Anisotropic two-photon Rabi model with a Stark term and a Kerr term: which of two sectors lies lower

A doublet (σz = ±1, σ₊ = σ₋† = |↑⟩⟨↓|) couples to an untruncated oscillator a. In units of a's quantum,
H = a†a + 0.1σz + 0.5σz a†a + 0.05a†²a² + 0.3(a²σ₊ + a†²σ₋) + 0.6(a†²σ₊ + a²σ₋).
E₁ is the lowest energy among the states that H connects to |0,↓⟩ (no quanta), and E₂ the same for |0,↑⟩. Enclose E₂ − E₁.

Bounds are rounded outwards (lower ones down, upper ones up), and pivots are rounded down. Gaps come from the printed numbers.

First sector. a²σ₊ annihilates |0,↓⟩, and a†²σ₊ and a†²σ₋ alternately generate |0,↓⟩, |2,↑⟩, |4,↓⟩, |6,↑⟩, |8,↓⟩, …. In this chain d(n) = ⟨n|H|n⟩ and β(n) = ⟨n−1|H|n⟩², counting sites from 0.
|4j,↓⟩: d(2j) = 4j − 0.1 − 0.5(4j) + 0.05(4j)(4j−1) = 0.8j² + 1.8j − 0.1, β(2j) = 0.09(4j)(4j−1).
|4j+2,↑⟩: d(2j+1) = (4j+2) + 0.1 + 0.5(4j+2) + 0.05(4j+2)(4j+1) = 0.8j² + 6.6j + 3.2, β(2j+1) = 0.36(4j+2)(4j+1).
Thus d = −0.1, 3.2, 2.5, 10.6, 6.7, 19.6, 12.5, 30.2, … and β = 0, 0.72, 1.08, 10.8, 5.04, 32.4, 11.88, 65.52, ….

Second sector. a²σ₋ annihilates |0,↑⟩, and a†²σ₋ and a†²σ₊ alternately generate |0,↑⟩, |2,↓⟩, |4,↑⟩, |6,↓⟩, |8,↑⟩, ….
|4j,↑⟩: d(2j) = 4j + 0.1 + 0.5(4j) + 0.05(4j)(4j−1) = 0.8j² + 5.8j + 0.1, β(2j) = 0.36(4j)(4j−1).
|4j+2,↓⟩: d(2j+1) = (4j+2) − 0.1 − 0.5(4j+2) + 0.05(4j+2)(4j+1) = 0.8j² + 2.6j + 1, β(2j+1) = 0.09(4j+2)(4j+1).
Thus d = 0.1, 1, 6.7, 4.4, 14.9, 9.4, 24.7, 16, … and β = 0, 0.18, 4.32, 2.7, 20.16, 8.1, 47.52, 16.38, ….

In the first sector, ψ = (50, −14, 8, −3, 1) has Σψ² = 2770 and Σdψ² = −250 + 627.2 + 160 + 95.4 + 6.7 = 639.3, and the links subtract 2(700√0.72 + 112√1.08 + 24√10.8 + 3√5.04) ≥ 1591.9, so ⟨H⟩ ≤ (639.3 − 1591.9)/2770 ≤ −0.343. For any weight q > 0, a link can lower the energy by at most qψ(n)² + (β/q)ψ(n−1)², by a completed square. So H ≥ diag R, with R(n) = d(n) − q(n) − β(n+1)/q(n+1) and q(0) = 0. In the second sector, q(2j) = 1.6(4j) and q(2j+1) = 0.5(4j+2) give
R(2j) = 0.8j² + 5.8j + 0.1 − 1.6(4j) − 0.18(4j+1) = 0.8j² − 1.32j − 0.08,
R(2j+1) = 0.8j² + 2.6j + 1 − 0.5(4j+2) − 0.225(4j+3) = 0.8j² − 0.3j − 0.675.
Beyond site 4, R(n) ≥ R(5) = 1.925 ≥ x = −0.241, so there the pivots of H − x, eliminated inwards by p(n) = d(n) − x − β(n+1)/p(n+1), are at least q(n). From q(5) = 5, rounding down:
p(4): 15.141 − 8.1/5 → 13.521
p(3): 4.641 − 20.16/13.521 → 3.149
p(2): 6.941 − 2.7/3.149 → 6.083
p(1): 1.241 − 4.32/6.083 → 0.53
p(0): 0.341 − 0.18/0.53 → 0.001
All are positive, so E₂ ≥ −0.241 > −0.343 ≥ E₁.

Conversely, for E₂, ψ = (50, −40, 14, −7, 2) has Σψ² = 4349 and Σdψ² = 250 + 1600 + 1313.2 + 215.6 + 59.6 = 3438.4, and the links subtract 2(2000√0.18 + 560√4.32 + 98√2.7 + 14√20.16) ≥ 4472.7, so ⟨H⟩ ≤ (3438.4 − 4472.7)/4349 ≤ −0.237. For E₁, q(2j) = 0.625(4j) and q(2j+1) = 1.6(4j+2) give
R(2j) = 0.8j² + 1.8j − 0.1 − 0.625(4j) − 0.225(4j+1) = 0.8j² − 1.6j − 0.325,
R(2j+1) = 0.8j² + 6.6j + 3.2 − 1.6(4j+2) − 0.144(4j+3) = 0.8j² − 0.376j − 0.432.
Beyond site 4, R(n) ≥ R(5) = 2.016 ≥ x = −0.347, and from q(5) = 16:
p(4): 7.047 − 32.4/16 → 5.022
p(3): 10.947 − 5.04/5.022 → 9.943
p(2): 2.847 − 10.8/9.943 → 1.76
p(1): 3.547 − 1.08/1.76 → 2.933
p(0): 0.247 − 0.72/2.933 → 0.001
Hence 0.102 ≤ E₂ − E₁ ≤ −0.237 + 0.347 = 0.11.

With more digits, and the two gaps' sum relative to the splitting of about 0.106:
last site kept | E₁ | E₂ | both gaps/splitting | decided | time
1 | [−1.13, −0.30] | [−0.60, −0.06] | 13 | no | 8 ms
2 | [−0.347, −0.328] | [−0.242, −0.208] | 0.50 | yes | 8 ms
4 | [−0.34560, −0.34480] | [−0.2399, −0.2380] | 0.025 | yes | 8 ms
5 | [−0.345452, −0.345381] | [−0.23927, −0.23894] | 0.0038 | yes | 9 ms
7 | [−0.34542954, −0.34542874] | [−0.2391879, −0.2391842] | 4.2e-5 | yes | 9 ms
So 0.1062408 ≤ E₂ − E₁ ≤ 0.1062454 from the last row, against 0.2 without the coupling. The last row's upper states have ⟨a†a⟩ ≈ 0.275 and ⟨σz⟩ ≈ −0.844, against ⟨a†a⟩ ≈ 0.986 and ⟨σz⟩ ≈ 0.241 (uncertified).

With the couplings scaled by λ:
λ | E₂ − E₁
0.25 | [0.200, 0.201]
0.5 | [0.198, 0.199]
0.75 | [0.177, 0.178]
1 | [0.106, 0.107]
1.25 | [−0.0268, −0.0267]
1.5 | [−0.0642, −0.0641]
2 | [0.00110, 0.00111]
Both levels are continuous in λ, so they cross between λ = 1 and 1.25, and again between 1.5 and 2.